The transverse-field Ising model on a polyhedron of 6 triangles and 3 quadrilaterals, at Γ = 1

With Pauli matrices on 8 sites, H = C − Γ Σ Xᵢ and C = Σ J ZᵢZⱼ over 15 bonds:
J = 2 on 1–4, 3–5, 4–5, 4–8
J = 1 on 6–8, 7–8
J = −1 on 1–2, 1–8, 2–3, 2–8, 3–4, 3–7, 5–6, 5–8, 6–7
Bound the lowest energy E₀.

Bounds are rounded outwards (lower ones down, upper ones up), and the values g(b) are rounded down before they are summed. Errors come from the printed bounds.

C is least, −15, in 2 configurations, such as {3,4,6,7} down, which frustrates 2–3, 5–6. So −15 − 8×1 = −23 ≤ E₀ ≤ −15. Give each site half of its bonds' energy, of size at most ½Σ|J|. Xᵢ anticommutes with that, so E₀ ≥ −3×√(1² + 1.5²) − √(1² + 2²) − √(1² + 2.5²) − √(1² + 3²) − 2×√(1² + 3.5²) ≥ −20.780. That ignores frustration. Sharing out only 0.55C, and bounding the rest by C's minimum, E₀ ≥ −0.45×15 − 3×√(1² + 0.825²) − √(1² + 1.1²) − √(1² + 1.375²) − √(1² + 1.65²) − 2×√(1² + 1.925²) ≥ −20.094.

No off-diagonal element is positive, so E₀ ≥ min Hψ/ψ over configurations, for any ψ > 0 (Barta). Take ψ = r^(C/2) with r = 0.706. If flipping site i raises C by 2bᵢ, then Hψ/ψ = Σ g(bᵢ) with g(b) = −b/2 − 0.706ᵇ, which is at least −3.588 at b = 7, −3.124 at 6, −2.676 at 5, −2.249 at 4, −1.852 at 3, −1.499 at 2, −1.206 at 1, −1 at 0, −0.917 at −1, −1.007 at −2, −1.342 at −3, −2.026 at −4, −3.202 at −5, −5.076 at −6, −7.939 at −7. The worst configuration at each value of C:
C | configurations | down spins of the worst | Hψ/ψ
−15 | 2 | {3,4,6,7} | 2g(7) + 2g(4) + 2g(3) + 2g(1) ≥ −17.79
−13 | 4 | {3,4,7} | g(7) + g(6) + g(5) + g(4) + g(3) + 2g(1) + g(−1) ≥ −16.818
−11 | 4 | {2,3,4,7} | g(7) + g(6) + g(5) + g(3) + g(2) + g(1) + 2g(−1) ≥ −15.779
−9 | 12 | {3,4,6} | g(7) + g(5) + 2g(4) + 2g(1) + g(−1) + g(−3) ≥ −15.433
−7 | 18 | {1,3,4,6,7} | g(5) + g(4) + 3g(3) + g(1) + g(−1) + g(−4) ≥ −14.63
−5 | 14 | {1,3,4,7} | g(6) + 3g(3) + g(1) + 2g(−1) + g(−4) ≥ −13.746
−3 | 22 | {2,4,6,7} | 2g(5) + g(2) + 2g(1) + g(0) + g(−3) + g(−5) ≥ −14.807
−1 | 38 | {1,2,5} | 2g(3) + 2g(2) + g(1) + 2g(−1) + g(−7) ≥ −17.681
1 | 44 | {2,3,6,7} | 2g(3) + 2g(1) + g(0) + g(−1) + g(−2) + g(−7) ≥ −16.979
3 | 38 | {2,3,7} | g(3) + g(2) + g(1) + 3g(−1) + g(−2) + g(−7) ≥ −16.254
5 | 30 | {2,3} | g(2) + 2g(1) + 2g(−1) + g(−2) + g(−3) + g(−7) ≥ −16.033
7 | 22 | {2,3,6} | g(1) + g(0) + 3g(−1) + g(−2) + g(−3) + g(−7) ≥ −15.245
9 | 8 | {1,3,4,5} | 5g(−1) + g(−3) + g(−4) + g(−6) ≥ −13.029
So Barta's bound is E₀ ≥ −17.79.

The eigenvector certifies −16.59704 ≤ E₀ ≤ −16.59703. It has mean X ≈ 0.38, and weight ≈ 0.64 on the 2 minima of C. Optimized Barta and Rayleigh bounds, with sizes counted after symmetry, and errors from that upper end relative to the 1.59703 that it gains below −15:
  log ψ ∝ C (1 parameter): −17.779 (74%) and −16.242 (22%)
  a weight per bond (15 parameters): −16.909 (20%) and −16.492 (6.6%)
  + ZᵢZⱼ at distance 2 (28 parameters): −16.703 (6.6%) and −16.554 (2.7%)
  + any function of each bᵢ (46 parameters, 0.1 s): −16.610 (0.81%) and −16.5938 (0.20%)
Minimizing ⟨H⟩ subject only to ⟨O†O⟩ ≥ 0 needs no enumeration. It gives −16.884 (18%; 92 moments) with O spanned by 1 and single Paulis, −16.874 (17%; 230 moments) with bond ZZ too and −16.6020 (0.31%; 1457 moments, 1 s) with all bond strings.

The two simple lower bounds at other fields, each retuned, with wC shared out among the sites and the rest bounded by C's minimum:
Γ | w | anticommutation ≥ | r | Barta ≥ | E₀ ≤
0.25 | 0.15 | −16.28 | 0.57 | −15.45 | −15.10
3 | 1 | −31.04 | 0.8427 | −28.49 | −26.93
10 | 1 | −82.48 | 0.9495 | −81.30 | −80.72